Free energy of the Ising antiferromagnet in a field on the cubic net of linked octahedra

The infinite cubic net of linked octahedra has sites A to F in each cell (x,y,z). The bonds are A–B, A–C, A–D, A–E, A–F(0,0,−1), B–C, B–D, B–E(0,−1,0), B–F, C–D(−1,0,0), C–E, C–F, D–E, D–F, E–F and their translates, where a bare letter means cell 0. Each site has a spin + or −, and δᵢⱼ is 1 for equal spins and 0 otherwise, while uᵢ is 1 for + and 0 for −. The Boltzmann weight has a factor (2/3)^δᵢⱼ for each bond and 4^uᵢ for each site. Up to a shift of the energy's zero, that is H = −ΣJσᵢσⱼ − hΣσᵢ with βJ = −0.203 and βh = 0.693. Z sums these weights on a box of N sites with free boundaries. Bound p = lim (ln Z)/N, which is −βf per site.

Bounds are rounded outwards (lower ones down, upper ones up). Gaps and percentages come from the printed numbers.

Give the states +, − independent probabilities (2/3, 1/3) on every site. By Gibbs–Bogoliubov, p is at least any state's entropy plus its mean log weight, here 0.6365 + (25/18) ln(2/3) + (2/3) ln 4, so p ≥ 0.9975.

Order the sites by z, then y, then x, then letter, and write the weight as a product of one factor W per site, which depends on that site and on a few earlier ones, its shield. Summing over the last site turns its W into a number R(shield), and so on backwards, so each site multiplies Z by between min R and max R. Moving a positive factor from some sites in one W to their translates in another leaves p unchanged, and can make R more even. Each site is numbered 0, and its shield 1, 2, … is the first k of its list, but always includes those before the semicolon, with which it interacts.
A: F(0,0,−1); D(−1,0,0), E(0,−1,0), F(0,1,−1), F(1,0,−1), E(1,−1,0), F(1,1,−1), E(−1,0,0), F(−1,1,−1), F(0,2,−1)
B: A, E(0,−1,0); D(−1,0,0), E(1,−1,0), F(1,0,−1), F(0,1,−1), F(1,1,−1), F(0,−1,0), F(−1,0,0), E(2,−1,0)
C: B, A, D(−1,0,0); F(0,1,−1), E(1,−1,0), F(1,0,−1), F(1,1,−1), F(−1,0,0), F(0,−1,0), E(−1,0,0)
D: B, A; C, E(1,−1,0), F(1,0,−1), F(0,1,−1), F(1,1,−1), E(2,−1,0), F(2,0,−1), F(0,−1,0)
E: D, C, A; B, F(0,1,−1), F(1,1,−1), E(−1,0,0), F(−1,1,−1), F(0,2,−1), F(−1,0,0)
F: E, D, C, B; F(−1,0,0), F(0,−1,0), F(1,−1,0), F(−1,−1,0), E(1,−1,0), F(0,1,−1)

With nothing moved, only the sites that interact with site 0 matter.
A: W = (2/3)^δ₀₁ · 4^u₀, so R(+) = 8/3 + 1 = 11/3, R(−) = 4 + 2/3 = 14/3.
B: W = (2/3)^(δ₀₁ + δ₀₂) · 4^u₀, so R(++) = 16/9 + 1 = 25/9, R(+−) = R(−+) = 8/3 + 2/3 = 10/3, R(−−) = 4 + 4/9 = 40/9.
C: W = (2/3)^(δ₀₁ + δ₀₂ + δ₀₃) · 4^u₀, so R(+++) = 32/27 + 1 = 59/27, R(++−) = R(+−+) = R(−++) = 16/9 + 2/3 = 22/9, R(+−−) = R(−+−) = R(−−+) = 8/3 + 4/9 = 28/9, R(−−−) = 4 + 8/27 = 116/27.
D: W = (2/3)^(δ₀₁ + δ₀₂) · 4^u₀, so R(++) = 16/9 + 1 = 25/9, R(+−) = R(−+) = 8/3 + 2/3 = 10/3, R(−−) = 4 + 4/9 = 40/9.
E: W = (2/3)^(δ₀₁ + δ₀₂ + δ₀₃) · 4^u₀, so R(+++) = 32/27 + 1 = 59/27, R(++−) = R(+−+) = R(−++) = 16/9 + 2/3 = 22/9, R(+−−) = R(−+−) = R(−−+) = 8/3 + 4/9 = 28/9, R(−−−) = 4 + 8/27 = 116/27.
F: W = (2/3)^(δ₀₁ + δ₀₂ + δ₀₃ + δ₀₄) · 4^u₀, so R(++++) = 64/81 + 1 = 145/81, R(+++−) = R(++−+) = R(+−++) = R(−+++) = 32/27 + 2/3 = 50/27, R(+−−−) = R(−+−−) = R(−−+−) = R(−−−+) = 8/3 + 8/27 = 80/27, R(−−−−) = 4 + 16/81 = 340/81, and otherwise R = 20/9.
Hence 11/3 × 25/9 × 59/27 × 25/9 × 59/27 × 145/81 ≤ e^(6p) ≤ 14/3 × 40/9 × 116/27 × 40/9 × 116/27 × 340/81, and 0.914 ≤ p ≤ 1.479.

At k = 1, move factors from 1 of B to 0 of A; 2 of B to 0 of E; 2 of C to 0 of A; 3 of C to 0 of D; 2 of D to 0 of A; 3 of E to 0 of A; 2 of E to 0 of C; 3 of F to 0 of C; 2 of F to 0 of D and 1 of F to 0 of E.
A: W = (2/3)^δ₀₁ · 4^u₀ · (4/5)^(2u₀) · (3/4)^(2u₀), so R(+) = 24/25 + 1 = 49/25, R(−) = 36/25 + 2/3 = 158/75.
B: W = (2/3)^(δ₀₁ + δ₀₂) · 4^u₀ · (5/4)^(u₁ + u₂), so R(++) = 25/9 + 25/16 = 625/144, R(+−) = R(−+) = 10/3 + 5/6 = 25/6, R(−−) = 4 + 4/9 = 40/9.
C: W = (2/3)^(δ₀₁ + δ₀₂ + δ₀₃) · 4^u₀ · (4/3)^(−u₀ + u₂) · (6/5)^(−u₀ + u₃), so R(+++) = 376/135, R(++−) = 64/27, R(+−+) = 32/15, R(+−−) = 5/3 + 4/9 = 19/9, R(−++) = 16/9 + 16/15 = 128/45, R(−+−) = 76/27, R(−−+) = 38/15, R(−−−) = 151/54.
D: W = (2/3)^(δ₀₁ + δ₀₂) · 4^u₀ · (5/6)^u₀ · (5/4)^u₂ · (3/4)^u₀, so R(++) = 25/18 + 5/4 = 95/36, R(+−) = 5/3 + 2/3 = 7/3, R(−+) = 25/12 + 5/6 = 35/12, R(−−) = 5/2 + 4/9 = 53/18.
E: W = (2/3)^(δ₀₁ + δ₀₂ + δ₀₃) · 4^u₀ · (4/5)^u₀ · (4/3)^(−u₀ + u₃) · (6/5)^u₂, so R(+++) = 616/225, R(++−) = 52/25, R(+−+) = 104/45, R(+−−) = 8/5 + 4/9 = 92/45, R(−++) = 128/75 + 16/15 = 208/75, R(−+−) = 184/75, R(−−+) = 368/135, R(−−−) = 364/135.
F: W = (2/3)^(δ₀₁ + δ₀₂ + δ₀₃ + δ₀₄) · 4^u₀ · (4/3)^(u₁ + u₂ + u₃), so R(++++) = 1.873 + 2.370 = 4.243, R(+++−) = 2.8093 + 1.5802 ≈ 4.390, R(++−+) = R(+−++) = R(−+++) = 2.107 + 1.185 = 3.292, R(+−−+) = R(−+−+) = R(−−++) = R(−−−+) = 2.370 + 0.593 = 2.963, R(−−−−) = 4.000 + 0.198 = 4.198, and otherwise R = 3.951.
Hence, rounding outwards, 49/25 × 25/6 × 19/9 × 7/3 × 92/45 × 2.962 ≤ e^(6p) ≤ 158/75 × 40/9 × 128/45 × 53/18 × 208/75 × 4.390, and 0.915 ≤ p ≤ 1.144.

Next, arbitrary moved factors are optimized for each side separately, the lower one by a local search. The upper bound is then the Markov entropy decomposition, which replaces the entropy per site by that of a site given its shield. Gaps are relative to Δ = p − 0.8795, the gain over uniformly random states, which is 0.153 at the midpoint of the best bounds.
k | shield states | p ≥ | p ≤ | gap/Δ | time
1 | 42 | 1.017 | 1.051 | 22% | 0.2 s
2 | 44 | 1.019 | 1.051 | 21% | 0.2 s
3 | 56 | 1.027 | 1.038 | 7.2% | 0.3 s
4 | 96 | 1.0311 | 1.0328 | 1.1% | 0.3 s
6 | 384 | 1.031976 | 1.032064 | 0.058% | 0.8 s
8 | 1,536 | 1.031995 | 1.032049 | 0.035% | 4 s
10 | 6,144 | 1.032007 | 1.032032 | 0.016% | 51 s

The Bethe approximation, 1.0373, lies 3.4% of Δ above the best upper bound. At k = 6, the upper bound is 1.479 with nothing moved, 1.1018 with one-site factors, 1.03336 with pairs, 1.032072 with triples and 1.032064 with four-site factors, as with all factors.

The local distribution that attains the k = 10 upper bound has, uncertified, ⟨δᵢⱼ⟩ = 0.485 and ⟨uᵢ⟩ = 0.657, against 0.556 and 0.667 in the product state. With the weight 4^(uᵢ) changed to w^(uᵢ), w = 400/101 gives p ≤ 1.025500 and w = 101/25 gives p ≤ 1.038576. As p is convex in ln w, with slope ⟨uᵢ⟩, chords to p ≥ 1.032007 prove 0.6539 ≤ ⟨uᵢ⟩ ≤ 0.6602, averaged over sites.